Bounds on the charge gap of [6]dendralene in the Hubbard model

The molecule is C₁₂H₁₄, with the SMILES C=CC(=C)C(=C)C(=C)C(=C)C=C. Its 12 carbons, numbered in that order, have one π orbital each, and the 11 bonds are 1–2–3–4, 5–6, 7–8, 9–10, 11–12, 3–5, 5–7, 7–9 and 9–11. The Hamiltonian is H = −Σ tᵢⱼhᵢⱼ + U Σ nᵢ↑nᵢ↓, where hᵢⱼ = Σσ (c†ᵢσ cⱼσ + h.c.) hops along a bond. The hopping tᵢⱼ is 0.9 on 2–3, 3–5, 5–7, 7–9 and 9–11, and 1.1 on the other bonds, with U = 1.5.

E(N) is the lowest energy of this finite lattice model with N π electrons and any spin. We bound Δ = E(13) + E(11) − 2E(12), the model's ionization energy less its electron affinity.

Bounds are rounded outwards (lower ones down, upper ones up). Differences and percentages come from the printed numbers.

The Hückel levels are ±2.177, ±1.796, ±1.318, ±0.918, ±0.674 and ±0.556, so 12 free electrons close a shell below a gap of 1.112. Atom by atom, the frontier orbitals are (0.21, 0.10, −0.19, −0.37, 0.23, 0.47, −0.23, −0.47, 0.19, 0.37, −0.10, −0.21) at −0.556 and (0.21, −0.10, −0.19, 0.37, −0.23, 0.47, −0.23, 0.47, −0.19, 0.37, −0.10, 0.21) at 0.556. The graph is bipartite, so particle–hole symmetry gives E(13) = E(11) + 1.5.

energy | N = 11 | N = 12 | N = 13 | second difference
free electrons | −14.322 | −14.878 | −14.322 | 1.112
least interaction energy | 0 | 0 | 1.5 | 1.5
best determinant found (upper bounds) | −10.591 | −10.378 | −9.091 | 1.074
Lanczos vector (upper bounds) | −11.108 | −10.996 | −9.608 | 1.276

The Lanczos vectors have spins 1/2, 0 and 1/2. To prove Δ > 0, lower bounds on E(11) and E(13) must add up to more than 2×(−10.996) = −21.992. For each N we minimize ⟨H⟩ over moments for which ⟨A†B⟩ is a positive semidefinite matrix and ⟨A†(Σnᵢ − N)⟩ = 0, averaging over the symmetry (1↔12, 2↔11, 3↔9, 4↔10, 5↔7, 6↔8), and verify the dual solution in interval arithmetic. For N = 11 and 13 every multiplet has a member with total Sᶻ = ½, so that is fixed too. Rung 0 draws A and B from 1, cᵢσ, nᵢ, nᵢ↑nᵢ↓, cᵢ↑cᵢ↓ and the spins Sᵢ, and each later rung adds a family, all together with adjoints, spin-rotated images and i ↔ j.

rung | added | most moments | seconds | E(11) ≥ | E(12) ≥ | E(13) ≥ | Δ ≥ | Δ ≤
0 | – | 468 | 1.0 | −14.323 | −14.879 | −12.823 | −5.154 | 9.042
1 | nᵢ↓cᵢ↑ on the 12 atoms | 672 | 1.3 | −11.531 | −11.196 | −10.031 | 0.430 | 1.676
2 | Sᶻᵢcⱼ↑ + S⁻ᵢcⱼ↓ on the 11 bonds | 1349 | 5.8 | −11.268 | −11.059 | −9.768 | 0.956 | 1.402
3 | Sᶻᵢcₖ↑ + S⁻ᵢcₖ↓ on the 14 pairs i, k two bonds apart | 2837 | 36 | −11.216 | −11.020 | −9.716 | 1.060 | 1.324
4 | c†ⱼ↓cᵢ↑cᵢ↓ on the 11 bonds | 4269 | 93 | −11.195 | −11.019 | −9.695 | 1.102 | 1.322

Rung 1 is the first to prove Δ > 0. By the last, 12 electrons are favoured over both 11 and 13 for every chemical potential between −10.996 + 11.195 = 0.199 and −9.695 + 10.996 = 1.301. Rung 4 shows that the determinants' 1.074 is too low. The last brackets on the three energies are 0.087, 0.023 and 0.087 wide, which makes that on Δ 0.220 wide, or 17% of the trial states' |Δ|.

Rung 3 gives these bounds when it is told less about the sector.

rung 3 with | E(11) ≥ | E(12) ≥ | E(13) ≥ | Δ ≥ | Δ ≤
no condition on Sᶻ | −11.257 | −11.020 | −9.757 | 0.978 | 1.324
only ⟨Σnᵢ⟩ = N | −11.257 | −11.020 | −9.757 | 0.978 | 1.324

These are some of the last rung's uncertified moments, with the symmetry-averaged trial states' in brackets.

moment | N = 11 | N = 12 | N = 13
⟨n₁⟩ | 0.948 (0.960) | 1.000 (1.000) | 1.052 (1.040)
⟨n₂⟩ | 0.971 (0.982) | 1.000 (1.000) | 1.029 (1.018)
⟨n₃⟩ | 0.933 (0.941) | 1.000 (1.000) | 1.067 (1.059)
⟨n₄⟩ | 0.883 (0.888) | 1.000 (1.000) | 1.117 (1.112)
⟨n₅⟩ | 0.915 (0.906) | 1.000 (1.000) | 1.085 (1.094)
⟨n₆⟩ | 0.850 (0.823) | 1.000 (1.000) | 1.150 (1.177)
Σ⟨nᵢ↑nᵢ↓⟩ | 1.705 (1.796) | 2.162 (2.187) | 2.705 (2.796)

For other values of U rung 2 gives:

U | E(11) | E(12) | E(13) | Δ ≥ | trial Δ | Δ ≤
1 | [−12.148, −12.062] | [−12.185, −12.154] | [−11.148, −11.062] | 1.012 | 1.184 | 1.246
2 | [−10.502, −10.263] | [−10.067, −9.964] | [−8.502, −8.263] | 0.924 | 1.402 | 1.608
4 | [−8.309, −7.799] | [−7.175, −6.931] | [−4.309, −3.799] | 1.244 | 2.264 | 2.752
8 | [−6.168, −5.441] | [−4.304, −4.020] | [1.832, 2.559] | 3.704 | 5.158 | 5.726
16 | [−4.667, −3.879] | [−2.291, −2.105] | [11.333, 12.121] | 10.876 | 12.452 | 12.824